One qubit and two modes with transverse coupling

With Pauli matrices X, Y, Z and untruncated oscillators a and b, in units of a's quantum,
H = 0.5Z + a†a + b†b + 0.5X(a + a†) + X(b + b†).
Bound the ground energy E from below, by sums of squares and by constraints on the ground state's moments.

Bounds are rounded outwards (lower ones down, upper ones up). Gaps and percentages come from the printed numbers, unless stated otherwise.

H is real and commutes with Z(−1)^(a†a + b†b). A Ritz state with up to 12 quanta gives E ≤ −1.35643, which is S ≈ 0.856 below the uncoupled level at −0.500. Dropping the squares A†A with A = 0.5X + a and A†A with A = X + b leaves −1.25 + 0.5Z, so E ≥ −1.7500, a gap of 0.46 S.

Any other squares A†A may be dropped too, if what remains acts on the qubit alone. Letting A combine a, a†, b, b† and qubit operators of the same symmetry gives −1.4687, closing 71% of that gap. Further terms in A, the best pair first:
Zb and Zb†: −1.4001, 89% closed (in their place, the pair with Za would reach about −1.4369).
Za and Za†: −1.3939, 90% closed.

Pruned and rounded, such a certificate is H = R + Σ Qᵢⱼvᵢ†vⱼ, with Q positive semidefinite and given by its lower triangle:
v = (X, iY, a, a†, b, b†, Zb, Zb†),
Q = [0.753; −0.276, 0.587; 0.457, −0.047, 0.986; 0.043, −0.047, 0, 0.014; 0.419, −0.044, −0.017, 0.001, 0.461; 0.047, −0.053, −0.001, 0.017, −0.006, 0.023; −0.063, 0.471, 0.02, −0.008, 0.026, −0.005, 0.484; −0.054, 0.063, 0.008, −0.02, 0.005, −0.026, 0.006, 0.032].
Expanding reproduces H's terms with oscillators, for example:
Xa: 0.457 + 0.043 = 0.5
Xb: 0.419 + 0.047 + 0.471 + 0.063 = 1
a†a: 0.986 + 0.014 = 1
b†b: 0.461 + 0.023 + 0.484 + 0.032 = 1
iYa: 0.047 − 0.047 = 0
iYb: 0.063 − 0.054 + 0.044 − 0.053 = 0
ab: −0.001 + 0.001 = 0
b†a: −0.017 + 0.017 = 0
b²: −0.006 + 0.006 = 0
Zab: 0.008 − 0.008 = 0
What remains is R = −1.409, so E ≥ −1.409. This short version closes 87% of the first gap.

Allowing every A that is linear in the oscillators is the same as minimizing ⟨H⟩ over moments of degree 2 with all ⟨A†A⟩ ≥ 0, and gives −1.3939. An eigenstate also has ⟨[H, O]⟩ = 0, which that optimum violates. Of the most violated cases, these four gain most, with shares from unrounded bounds:
[H, Xb] = −1 − Xb + iYb has the mean 0.086. Imposed alone, it closes 18% of what is left.
[H, Xa] = −0.5 − Xa + iYa has the mean 0.043. Imposed alone, it closes 3.5% of what is left.
[H, iYb] = −Z + Xb − iYb − Zab − Za†b − 2(Zb² + Zb†b) has the mean 0.086. Imposed alone, it closes under 1% of what is left.
[H, iYa] = −0.5Z + Xa − iYa − Za² − Za†a − 2(Zab + Zb†a) has the mean 0.043. Imposed alone, it closes under 1% of what is left.
A ground state has ⟨O†[H, O]⟩ ≥ 0 as well, since O cannot lower its energy. The cases that limit the fourth moments are
O = a²: ⟨Xa†²a + 2a†²a²⟩ ≤ 0.
O = ab: ⟨Xa†b†a + 0.5Xa†b†b + 2a†b†ab⟩ ≤ 0.
O = b²: ⟨2Xb†²b + 2b†²b²⟩ ≤ 0.

In the table O runs over the products whose commutator fits the degree, and ⟨Oᵢ†[H, Oⱼ]⟩ is a positive matrix.
constraints | moments | lower bound | gap/S | time
degree 2: squares | 17 | −1.3939 | 0.044 | 10 ms
and [H, O] | 17 | −1.3747 | 0.021 | 10 ms
and O†[H, O] | 17 | −1.3747 | 0.021 | 20 ms
degree 4: squares alone | 75 | −1.3939 | 0.044 | 30 ms
and O†[H, O] for O = a², ab, b² | 75 | −1.3612 | 0.0056 | 30 ms
and [H, O] | 75 | −1.3588 | 0.0028 | 40 ms
and O†[H, O] | 75 | −1.35688 | 5.3e-4 | 80 ms
Squares of degree 4 alone gain nothing, as their quartic terms cannot cancel. The solver's residuals are bounded with the ground state's ‖aᵏψ‖ ≤ 0.5ᵏ and ‖bᵏψ‖ ≤ 1, which follow from taking those powers for O. Maximizing ⟨H⟩ under the last row's constraints gives E ≤ −1.3482 with no trial state.

With ⟨H⟩ held below the Ritz bound, the sixth row encloses these moments of the equal mixture of ground states:
moment | first row's optimum (uncertified) | proved
⟨Z⟩ | −0.382 | [−0.36, −0.34]
⟨Xa⟩ | −0.447 | [−0.432, −0.427]
⟨Xb⟩ | −0.895 | [−0.864, −0.854]
⟨a²⟩ | 0.224 | [0.213, 0.216]
⟨a†a⟩ | 0.207 | [0.191, 0.195]
⟨b†b⟩ | 0.828 | [0.76, 0.78]